Temple's bound for HeH₃⁴⁺ as a piece of the face-centred cubic lattice

Nuclei 1–4, of charges 2, 1, 1, 1, are fixed at (0,0,1), (0,1,0), (1,0,0) and (1,1,1), in units of 2.5/√2. An electron in ℝ³, at distances r₁, …, r₄ from them, has H = −½Δ − 2/r₁ − 1/r₂ − 1/r₃ − 1/r₄ in atomic units. We enclose its ground energy E from a trial function's mean ⟨H⟩ and variance σ².

Bounds are rounded outwards (lower ones down, upper ones up), and gaps come from the printed numbers. Each basis's ⟨H⟩ and Eckart's numerator are rounded up, and ρ and Eckart's denominator down.

The point group C₃v makes the sites within {2–4} equivalent. The distances, which the sums use unrounded, are
site | to 1 | to 2 | to 3 | to 4 | others' charge/distance, summed | ⟨H⟩ in its 1s orbital
1 | 0 | 2.5 | 2.5 | 2.5 | 1.20 | −3.20
2 | 2.5 | 0 | 2.5 | 2.5 | 1.60 | −2.06

The ground state has no node, so the group leaves it unchanged, and all trial functions below are invariant too. If ρ is at most the next level of that symmetry, then ⟨(H−E)(H−ρ)⟩ ≥ 0, so E ≥ ⟨H⟩ − σ²/(ρ − ⟨H⟩) once ⟨H⟩ < ρ. Birman–Schwinger with N Sturmian shells on each of the 4 sites and a bounded tail certifies these floors under the first three such levels:
N | lowest | second | third | time
2 | −4.51 | −2.84 | −2.12 | 10 ms
4 | −3.51 | −2.37 | −1.50 | 10 ms
6 | −3.33 | −2.32 | −1.40 | 20 ms
8 | −3.28 | −2.30 | −1.38 | 50 ms
12 | −3.25 | −2.29 | −1.37 | 0.3 s
17 | −3.235 | −2.285 | −1.367 | 3.8 s
So take ρ = −2.29.

As a first trial function u, add up
3e^(−0.4r₁²) + 10e^(−2r₁²) + 7e^(−12r₁²).
With T = −½Δ and V = T − H, normalized u has ⟨T⟩ = 1.846, ⟨V⟩ = 5.022, ‖Tu‖² = 12.53, 2⟨Tu,Vu⟩ = 37.59 and ⟨V²⟩ = 38.61. So ⟨H⟩ is in [−3.177, −3.176] and σ² = ‖Hu‖² − ⟨H⟩² ≈ 12.53 − 37.59 + 38.61 − 10.09, from unrounded integrals, is at most 3.46, which gives E ≥ −3.177 − 3.46/0.886 ≥ −7.09.

Now give each site Gaussians with exponents 0.1×2.5ʲ, j = 0–31 for s, 1–10 for p, 1–6 for d and 2–4 for f, and keep their combinations of that symmetry; the interval integrals take 2.3 s. Temple uses the Ritz vector, and Lehmann's bound is Temple's maximized over the basis, which grows in j or in angular momentum, whichever gives the smaller σ². The split is the percentage of σ² within 0.06 of a site, from 0.06 to 0.6, and beyond 0.6 (uncertified).
basis | size | ⟨H⟩ | σ² ≤ | split | Temple | Lehmann | its gap/(−E)
s, j≤3 | 8 | −3.039 | 3.98 | 40/52/8 | −8.36 | −5.90 | 89%
s, j≤6 | 14 | −3.204 | 2.85 | 87/12/1 | −6.33 | −4.84 | 51%
s, j≤10 | 22 | −3.208 | 0.597 | 93/1/6 | −3.86 | −3.75 | 17%
s, j≤15 | 32 | −3.2089 | 0.101 | 59/6/35 | −3.319 | −3.309 | 3.1%
s, j≤20 | 42 | −3.2089 | 0.0484 | 14/12/74 | −3.262 | −3.248 | 1.2%
sp, j≤20 | 72 | −3.22671 | 0.00919 | 63/3/34 | −3.2366 | −3.2357 | 0.28%
sp, j≤25 | 82 | −3.22671 | 0.00412 | 17/7/76 | −3.2312 | −3.2296 | 0.090%
spd, j≤25 | 106 | −3.227415 | 0.000833 | 70/3/27 | −3.22831 | −3.22825 | 0.026%
spd, j≤31 | 118 | −3.227415 | 0.000289 | 15/9/76 | −3.22773 | −3.22768 | 0.0082%
spdf, j≤31 | 136 | −3.2274423 | 9.95×10⁻⁵ | 39/12/49 | −3.227549 | −3.227539 | 0.0030%
In the last row Temple's bound is 9.95×10⁻⁵/0.937 ≈ 0.00011 under ⟨H⟩, and beats the Sturmian floor −3.235.

Raising the top exponent from 954 to 93132 divides σ² by 5.9 and lifts Temple's bound by 0.54, while the unrounded ⟨H⟩ moves by 2×10⁻⁵. A missing cusp costs variance in proportion to (charge × ψ)² at the site. The best ψ has |ψ| = 1.6 at {1} and |ψ| = 0.052 at {2–4}, which, counting every site, predicts shares of 100% and <1%; within 0.06 of the sites, the row s, j≤10 has 100% and <1%. In the row s, j≤6, Lehmann's vector cuts Temple's error, measured from −3.2274423, 1.9-fold although only 57% of it is the wanted state; 35% is the last row's second Ritz state, at −2.28.

Leaving out some of the 136 functions moves the two unrounded bounds as follows:
left out | ⟨H⟩ rises by | Lehmann falls by
j>10 | 2.1×10⁻⁵ | 0.17
exponents up to 0.25 | 0.0011 | 0.0023
p | 0.011 | 0.0079
d | 0.00051 | 0.0011
f | 2.7×10⁻⁵ | 0.00013
those on {1} | 0.54 | 0.33
those on {2–4} | 0.0017 | 0.0015

With ρ = −2.84 from N = 2, Temple's last gap would be 0.00026 in place of 0.00011. Lehmann's method with two levels under ρ = −1.37 gives E ≥ −3.227491. Its floor for the second level of this symmetry, with the second Ritz value, puts that level in [−2.28276, −2.28262], which is [0.94468, 0.94488] above E. By Eckart's inequality, at most (⟨H⟩ − E)/(ρ − E) ≤ 4.9×10⁻⁵/0.937 ≤ 5.3×10⁻⁵ of the last Ritz vector's squared norm lies outside the true state. Altogether −3.227491 ≤ E ≤ −3.2274423.